Deep tunnelling of CD₃ in thioacetyl fluoride

The CD₃ group of thioacetyl fluoride (SMILES CC(F)=S) turns about its C–C bond. In cm⁻¹, on 2π-periodic functions,

H = −2.85 d²/dφ² + V, V = 521(1 − cos 3φ)/2 − 7(1 − cos 6φ)/2.

V was fitted to MP2/def2-TZVPP energies along a relaxed scan, and F = 2.85 comes from the reduced moment of inertia; the rounded numbers define H.

The ground state, of energy E₀, has period 2π/3. The lowest level whose state gains a phase exp(2πi/3) over that angle lies higher by δ. Bound δ without subtracting two energies. All claims are about this model, not about experiment.

Bounds on E₀, δ and the integrals M and R are rounded outwards (lower ones down, upper ones up), but the tabulated q± and ψ± to the nearest. Ratios, percentages and bounds on δ come from the printed numbers.

Put θ = 3φ, let ψ be the ground state, and write M = ∫ψ² dθ and R = ∫ψ⁻² dθ over one period. Write the other state as fψ, with f(θ + 2π) = exp(2πi/3)f(θ). Then δ = min 25.65∫ψ²|f′|²/∫ψ²|f|². Over any period f changes by √3|f|, so by Cauchy–Schwarz 3|f|² ≤ R∫ψ²|f′|², and δ ≥ 76.95/(MR). Since 4·7 < 521, V rises all the way from θ = 0 to π, and ψ falls. Now try f = 1 + (exp(2πi/3) − 1)t, with t(θ) = R⁻¹∫₀^θ ψ⁻². It has |f|² = 1 − 3t(1 − t), and ψ²t ≤ θ/R up to π, so ∫ψ²|f|² ≥ M − 3π²/R and δ ≤ 76.95/(MR − 3π²).

A rough E₀ is enough. With c = cos θ, exp(2.07c) has local energy 143.5923 − 207.4045c + 116.9077c² ≥ 51.6, which is Barta's lower bound. The state cos^8(θ/2) has ⟨c⟩ = 8/9 and energy 25.65·8²/60 + 521/18 − 7·17/(9·10) ≈ 27.36 + 28.94 − 1.32. So 51.6 ≤ E₀ ≤ 55.

Start at the barrier top with ψ = 1, ψ′ = 0, and follow ψ″ = qψ, q = (V − E₀)/25.65, into the well. By Sturm's comparison a larger q makes ψ larger. On 6 steps of 30°, use q₊ = (max V − 51.6)/25.65 or q₋ = (min V − 55)/25.65, with values of ψ± at each step's end:

θ | V | q₋ | q₊ | ψ₋ | ψ₊
180° to 150° | 521.0 to 484.3 | 16.74 | 18.30 | 4.32 | 4.75
150° to 120° | 484.3 to 385.5 | 12.88 | 16.87 | 29.8 | 41.2
120° to 90° | 385.5 to 253.5 | 7.739 | 13.02 | 146 | 291
90° to 60° | 253.5 to 125.0 | 2.729 | 7.871 | 446 | 1440
60° to 30° | 125.0 to 33.2 | −0.8518 | 2.862 | 802 | 4470
30° to 0° | 33.2 to 0.0 | −2.144 | −0.7193 | held | 8210

The first entries are cosh(4.091π/6) and cosh(4.278π/6). ψ₋ is held constant from the step on which it would turn down, since the true ψ keeps rising. Integrating exactly, M ≤ 2∫ψ₊² ≤ 5.43×10⁷ and R ≤ 2∫ψ₋⁻² ≤ 0.490, which already proves δ ≥ 2.89×10⁻⁶ cm⁻¹. The table refines the steps, and its starred rows use 54.827 ≤ E₀ ≤ 54.829, from 11 plane waves and a Schur complement.

steps | M | R | δ | upper/lower | time
6 | [1200000, 5.43×10⁷] | [0.467, 0.490] | [2.89×10⁻⁶, 0.000138] | 48 | 1 ms
20 | [5070000, 1.72×10⁷] | [0.4685, 0.4733] | [9.45×10⁻⁶, 3.24×10⁻⁵] | 3.4 | 3 ms
100 | [7930000, 1.12×10⁷] | [0.4692, 0.4715] | [1.45×10⁻⁵, 2.07×10⁻⁵] | 1.43 | 9 ms
500 | [8650000, 1.03×10⁷] | [0.4693, 0.4713] | [1.58×10⁻⁵, 1.90×10⁻⁵] | 1.20 | 40 ms
2500 | [8800000, 1.01×10⁷] | [0.4694, 0.4712] | [1.61×10⁻⁵, 1.87×10⁻⁵] | 1.16 | 200 ms
2500* | [8866000, 8945000] | [0.471082, 0.471105] | [1.826×10⁻⁵, 1.843×10⁻⁵] | 1.0093 | 200 ms
20000* | [8900000, 8912000] | [0.4710920, 0.4710958] | [1.8328×10⁻⁵, 1.8354×10⁻⁵] | 1.0014 | 1.4 s

At 2500 steps the rough E₀ accounts for 94% of ln(upper/lower). In the end E₀ is known to 0.002 cm⁻¹ and δ to 2.6×10⁻⁸, or 0.14% of itself; subtraction would need both levels to 10 digits (uncertified, it gives 1.8341×10⁻⁵). Half a tunnelling period of the CD₃ group in thioacetyl fluoride is about 9.1×10⁻⁷ s. Mathieu's deep-well formula 153.9·√(2/π)·s^(3/4)·exp(−4√s), with s = 521/25.65 ≈ 20.3119 and the term −7(1 − cos 6φ)/2 ignored, gives 1.74×10⁻⁵, or 0.949 times the lower bound.

Gaps and ratios use the printed bounds unless stated. Intermediate decimals and uncertified values are each rounded from full precision. The final bounds are the row with 20000 steps, and the worked staircase is the first row.